A lower bound on the ⁴P energy of Sc¹⁶⁺, starting from three moments of the distance between electrons

In Sc¹⁶⁺, N = 5 electrons move around a fixed nucleus of charge Z = 21. In atomic units their nonrelativistic Hamiltonian is H = Σ h_i + Σ 1/r_ij, with h = −½∇² − Z/r and the second sum over the 10 pairs. We bound E, the lowest energy with total spin S = 3/2, orbital angular momentum L = 1 and even parity, in the continuum and not just in a basis set. H conserves those and the z components of S and L, so we fix them all. States and levels of H always mean those of this sector. Working is shown rounded, but the final bounds have been verified in interval arithmetic from the exact integrals. Bounds on E are rounded outwards, and the windows between them come from the printed numbers. Some other working uses unrounded values, so its last digits may not match, and a number printed as zero may only be small.

Shells and pairs
The levels of h are −Z²/2n², which is −220.5 for the K shell (1s) and −55.125 for the L shell (2s and 2p). Call everything orthogonal to them external, or X. There h ≥ −Z²/18 = −24.5. The lowest occupation of the shells is K²L³, with a one-electron energy of −(11/8)Z² = −606.375. Its only ⁴P term comes from the configuration 1s² 2s 2p².

The mean of any function of r₁₂ in a pair state is a combination of the direct and exchange radial integrals F^k and G^k of its k-th Legendre component. For Z = 1 these are:
integral | r₁₂ | 1/r₁₂ | 1/r₁₂²
F⁰(1s,1s) | 35/16 | 5/8 | 2/3
F⁰(1s,2s) | 1007/162 | 17/81 | 0.09007
G⁰(1s,2s) | −896/19683 | 16/729 | 512/10935
F⁰(1s,2p) | 2549/486 | 59/243 | 0.08833
G¹(1s,2p) | −896/2187 | 112/2187 | 256/3645
F⁰(2s,2s) | 2167/256 | 77/512 | 4/105
F⁰(2s,2p) | 2001/256 | 83/512 | 17/420
G¹(2s,2p) | −837/256 | 45/512 | 3/56
F⁰(2p,2p) | 1815/256 | 93/512 | 11/210
F²(2p,2p) | −165/256 | 45/512 | 2/21

They scale as 1/Z, Z and Z². Here are the pair states at Z = 21, with the mean number of pairs that the ⁴P term has in each.
pair | number | integrals | ⟨r₁₂⟩ | ⟨1/r₁₂⟩ | ⟨1/r₁₂²⟩
1s² ¹S | 1 | F⁰ | 0.1042 | 13.12 | 294.0
1s2s ¹S | 1/2 | F⁰ + G⁰ | 0.2938 | 4.868 | 60.37
1s2s ³S | 3/2 | F⁰ − G⁰ | 0.2982 | 3.947 | 19.07
1s2p ¹P° | 1 | F⁰ + (1/3)G¹ | 0.2433 | 5.457 | 49.28
1s2p ³P° | 3 | F⁰ − (1/3)G¹ | 0.2563 | 4.740 | 28.63
2s² ¹S | 0 | F⁰ | 0.4031 | 3.158 | 16.80
2s2p ¹P° | 0 | F⁰ + (1/3)G¹ | 0.3203 | 4.020 | 25.73
2s2p ³P° | 2 | F⁰ − (1/3)G¹ | 0.4241 | 2.789 | 9.975
2p² ¹S | 0 | F⁰ + (2/5)F² | 0.3253 | 4.553 | 39.90
2p² ³P | 1 | F⁰ − (1/5)F² | 0.3438 | 3.445 | 14.70
2p² ¹D | 0 | F⁰ + (1/25)F² | 0.3364 | 3.888 | 24.78
The pairs 2s² ¹S and 2p² ¹S have the same symmetry. The element between them, −G¹(2s,2p)/√3, is 0.08989 for r₁₂ and −1.066 for 1/r₁₂.

The upper bound
Summed over the pairs, the repulsion is 13.12 + (1/2)·4.868 + (3/2)·3.947 + 5.457 + 3·4.740 + 2·2.789 + 3.445 = 50.2, so the hydrogenic state has the energy −556.2. With Z − q in place of Z in its orbitals, it has −(11/8)(Z² − q²) + 2.390(Z − q). That is least at q = 0.869, and gives E ≤ −557.2. Hydrogenic orbitals with the separate charges 20.7 for 1s, 19.7 for 2s and 18.7 for 2p, made orthogonal in order of n, give E ≤ −558.0.

A first lower bound
Bazley's inequality says that 1/r₁₂ ≥ Π(Π r₁₂ Π)⁻¹Π for any projector Π on pair states. For each pair we may choose Π according to where the other electrons are, since that commutes with everything that acts on the pair. Take Π to project on the KK, KL or LL pair states, whichever makes the number of K electrons 2. The resulting Hamiltonian conserves the occupation of the shells. With two K electrons, each pair within the K and L shells keeps a repulsion of 1/⟨r₁₂⟩. The exception is 2s² ¹S with 2p² ¹S, whose 2 × 2 matrix has to be inverted. That gives them 2.644 and 3.276, with −0.7305 between them. All other pairs keep nothing.

In K²L³ the repulsion kept is 9.600 + (1/2)·3.403 + (3/2)·3.354 + 4.111 + 3·3.902 + 2·2.358 + 2.909 = 39.8, which gives an energy of −566.6. In K²L²X, the K and L electrons must have spin 1. Of such terms, 1s² 2s 2p ³P° keeps the least repulsion, 9.600 + (1/2)·3.403 + (3/2)·3.354 + (1/2)·4.111 + (3/2)·3.902 + 2.358 = 26.6. In the same way, each other occupation that occurs in the sector has a floor under its energy.
occupation | one-electron energy ≥ | lowest term | repulsion kept | floor
K²L²X | −575.8 | 1s² 2s 2p ³P° | 26.6 | −549.2
K²LX² | −545.1 | 1s² 2s ²S | 16.3 | −528.8
KL⁴ | −441.0 | – | 0 | −441.0
KL³X | −410.4 | – | 0 | −410.4
KL²X² | −379.8 | – | 0 | −379.8
L⁵ | −275.6 | – | 0 | −275.6
L⁴X | −245.0 | – | 0 | −245.0
L³X² | −214.4 | – | 0 | −214.4
Of the remaining occupations that symmetry doesn't rule out, K²X³ has the lowest floor, −504.9.
Every floor is higher, so E ≥ −566.6.

Spending the spare energy
The other occupations have energy to spare, and we can trade it for more repulsion in the lowest one. Write V = 1/r₁₂, W = Π(Π r₁₂ Π)⁻¹Π and Q = 1 − Π. Bazley's inequality loses Δ = ΠVΠ − W. For any operator Y, expanding (1 − r₁₂Y)†V(1 − r₁₂Y) ≥ 0 gives V ≥ Y + Y† − Y†r₁₂Y. With Y = (1 − τ)W + τVΠ, that is V ≥ ΠVΠ − (1 − τ)²Δ + τ(QVΠ + ΠVQ). The last term takes the pair out of Π, and we remove it by completing a square with any κ > 0:
V ≥ ΠVΠ − (1 − τ)²Δ − τ²σ²/κ − κQ, where σ² = ΠV²Π − (ΠVΠ)².
The best τ is Δκ/(Δκ + σ²), which recovers τΔ. In return, a pair that is outside Π now attracts with strength κ. We use this only where the other electrons' shells are those of K²L³ less a pair in Π, with its own κ and τ for KK, KL and LL pairs, and keep Bazley's inequality elsewhere.

For example, 1s2p ³P° has Δ = 4.740 − 1/0.2563 = 0.838 and σ² = 28.63 − 4.740² = 6.16. For small κ a class of pairs recovers about κΔ²/σ². Q can be divided as well. Let a pair with both electrons external pay κ′ in place of κ. If σ′² is the share of σ² that comes from such states, then σ²/κ becomes (σ² − σ′²)/κ + σ′²/κ′. Finding σ′² takes further exact integrals, beyond the three moments. Summed over the pairs:
pairs | Δ | σ² | σ′² | Δ²/σ²
KK | 3.52 | 122 | 84.5 | 0.10
KL | 5.48 | 61.5 | 22.8 | 0.49
LL | 1.40 | 7.22 | 3.00 | 0.27

Each other occupation pays for every pair whose removal leaves the same shells as removing a pair from K²L³. Its spare energy, the height of its floor above −566.6, has to cover both that payment and the gain in the bound.
occupation | spare energy | payment
K²L²X | 17.4 | 2κ_KL + 2κ_LL
K²LX² | 37.8 | κ′_LL
KL⁴ | 125.6 | 4κ_KK + 6κ_KL
KL³X | 156.2 | κ_KK + 3κ_KL
KL²X² | 186.8 | κ′_KL
L⁵ | 291.0 | 10κ_KK
L⁴X | 321.6 | 4κ_KK
L³X² | 352.2 | κ′_KK

The occupation with the least to spare for each payment is K²L²X. A unit of its spare energy buys at first 0.49/2 = 0.24 from KL pairs or 0.27/2 = 0.14 from LL pairs, if κ′ = κ. It pays nothing for KK pairs, so only the other occupations limit κ_KK. We optimize the prices in several forms, to two digits, and note which occupation has the least left over.
form | κ_KK | κ_KL | κ_LL | κ′_KK | κ′_KL | κ′_LL | least left over | gain
all equal | 3.7 | 3.7 | 3.7 | 3.7 | 3.7 | 3.7 | K²L²X | 2.3
only KK pairs | 28 | 0 | 0 | 28 | 0 | 0 | L⁵ | 1.6
only KK and KL pairs | 20 | 7 | 0 | 20 | 7 | 0 | K²L²X | 3.4
only KK and LL pairs | 28 | 0 | 7.5 | 28 | 0 | 7.5 | K²L²X | 2.4
κ′ = κ in each class | 22 | 5.5 | 1.4 | 22 | 5.5 | 1.4 | K²L²X | 3.5
all free | 22 | 4.9 | 1.3 | 340 | 180 | 32 | K²L²X | 4.9

The proof
KK pairs: σ²/κ is 37.2/22 + 84.5/340 = 1.94, so take τ = 0.64 ≈ 3.52/(3.52 + 1.94). The loss is 0.36²·3.52 + 0.64²·1.94 = 1.25.
KL pairs: σ²/κ is 38.8/4.9 + 22.8/180 = 8.04, so take τ = 0.41 ≈ 5.48/(5.48 + 8.04). The loss is 0.59²·5.48 + 0.41²·8.04 = 3.26.
LL pairs: σ²/κ is 4.23/1.3 + 3.00/32 = 3.35, so take τ = 0.29 ≈ 1.40/(1.40 + 3.35). The loss is 0.71²·1.40 + 0.29²·3.35 = 0.986.
So K²L³ keeps a repulsion of 50.2 − 5.5 = 44.7, for an energy of −561.7. After paying, the lowest other floors are −549.2 − 2·4.9 − 2·1.3 = −561.6 for K²L²X, −528.8 − 32 = −560.8 for K²LX² and −379.8 − 180 = −559.8 for KL²X².

Result
−561.7 ≤ E ≤ −558.0. The window of 3.7 is 7.4% of the hydrogenic state's repulsion, where Bazley's inequality alone left 8.6.